Diffusion coefficient of Metropolis Kawasaki dynamics of a lattice gas with nearest-neighbour repulsion

Each site of an infinite chain is empty (0) or holds a particle (1). Strings of adjacent sites change at these rates:
0100 ⇌ 0010: 1 both ways
0101 ⇌ 0011: 1/6 forward, 1 back
1100 ⇌ 1010: 1 forward, 1/6 back
1101 ⇌ 1011: 1 both ways
The equilibrium is a Markov chain along the line, in which 1 follows 0 with probability 2/3 and 0 follows 1 with probability 3/4. Particles are conserved, so there is no gap: if nothing else is conserved, hydrodynamics predicts that a wave of small wave number k relaxes at the rate Dk². Bound the Green–Kubo coefficient D.

Bounds are rounded outwards (lower ones down, upper ones up). Percentages come from the printed bounds, and the one after “at least” is rounded down.

The density is 8/17, and the particle number's variance per site is χ = (72/289)(7/12)/(17/12) = 504/4913. By the Varadhan–Spohn formula, Dχ is the infimum of ΣPc(d + δG)². The sum is over the forward moves, of probability P, rate c and particle displacement d, and δG is the change in any weighted count G of local patterns. G = 0 gives Dχ ≤ (3/34) + (3/17)(1/6) + (1/34) + (1/17) = 7/34, so D ≤ 289/144.

Upper bounds. Let N count a pattern, with * for any site. Scaling one count optimally removes b²/A, where b = ΣPc·d·δG and A = ΣPc·δG². For G = N(1*11) − N(11*1), the flux Pc splits by (d, δG) as (1, −1): 5/136, (1, 0): 31/272, (1, 1): 5/102, (1, 2): 5/816. The distinct gains from a pattern of up to 4 sites that contains no 0, alone or less its mirror image:
G | b | A | D ≤
N(1*11) | 5/408 | 413/6528 | 1.984
N(1*11) − N(11*1) | 5/204 | 15/136 | 1.954

Lower bounds. Take other reversible rates a, of either sign, on the same moves, such that forward minus backward rates in a window equal h(window less its last site) − h(window less its first). Then ΣPa·δG = 0 for every G, and Cauchy–Schwarz gives Dχ ≥ (ΣPad)²/Σ(Pa²/c).
With each rule padded to 4 sites, take a = 11 for 0100→0010, 3 for 0101→0011, 18 for 1100→1010, 10 for 1101→1011. Then h = 11[*1*] + 7[*11] + 8[1*1] + 7[11*] − 15[111], where brackets test a pattern. So Dχ ≥ (89/34)²/(1211/34), and D ≥ 1.875.
With each rule padded to 6 sites, take a = 39 for 001000→000100, 33 for 001001→000101, 33 for 101000→100100, 27 for 101001→100101, 8 for 001010→000110, 9 for 001011→000111, 7 for 101010→100110, 8 for 101011→100111, 48 for 011000→010100, 42 for 011001→010101, 54 for 111000→110100, 48 for 111001→110101, 24 for 011010→010110, 30 for 011011→010111, 30 for 111010→110110, 36 for 111011→110111. Then h = 39[**1**] − 6[**1*1] + 9[**11*] + 12[**111] + 6[*1**1] + 25[*1*1*] − 7[*1*11] + 9[*11**] − 28[*111*] − 5[*1111] + 6[1**1*] − 6[1*1**] + 5[1*1*1] − 5[1*111] − 7[11*1*] − 5[11*11] + 12[111**] − 5[111*1] − 5[1111*] + 10[11111]. So Dχ ≥ (7)²/(4293/17), and D ≥ 1.891.

Optimizing over all patterns, or all such rates, within a window:
sites | independent choices of a | D ≥ | D ≤ | seconds
2 | – | – | 2.007 | <0.01
3 | – | – | 2.007 | <0.01
4 | 2 | 1.875 | 1.954 | <0.01
5 | – | – | 1.952 | 0.01
6 | 4 | 1.893 | 1.9458 | 0.04
7 | – | – | 1.9451 | 0.2
8 | 10 | 1.933 | 1.9444 | 0.8
10 | 32 | 1.9368 | – | 1

So 1.9368 ≤ D ≤ 1.9444, a width of 0.39% of the upper bound. The uncorrelated estimate G = 0 is too high by at least 3.2%.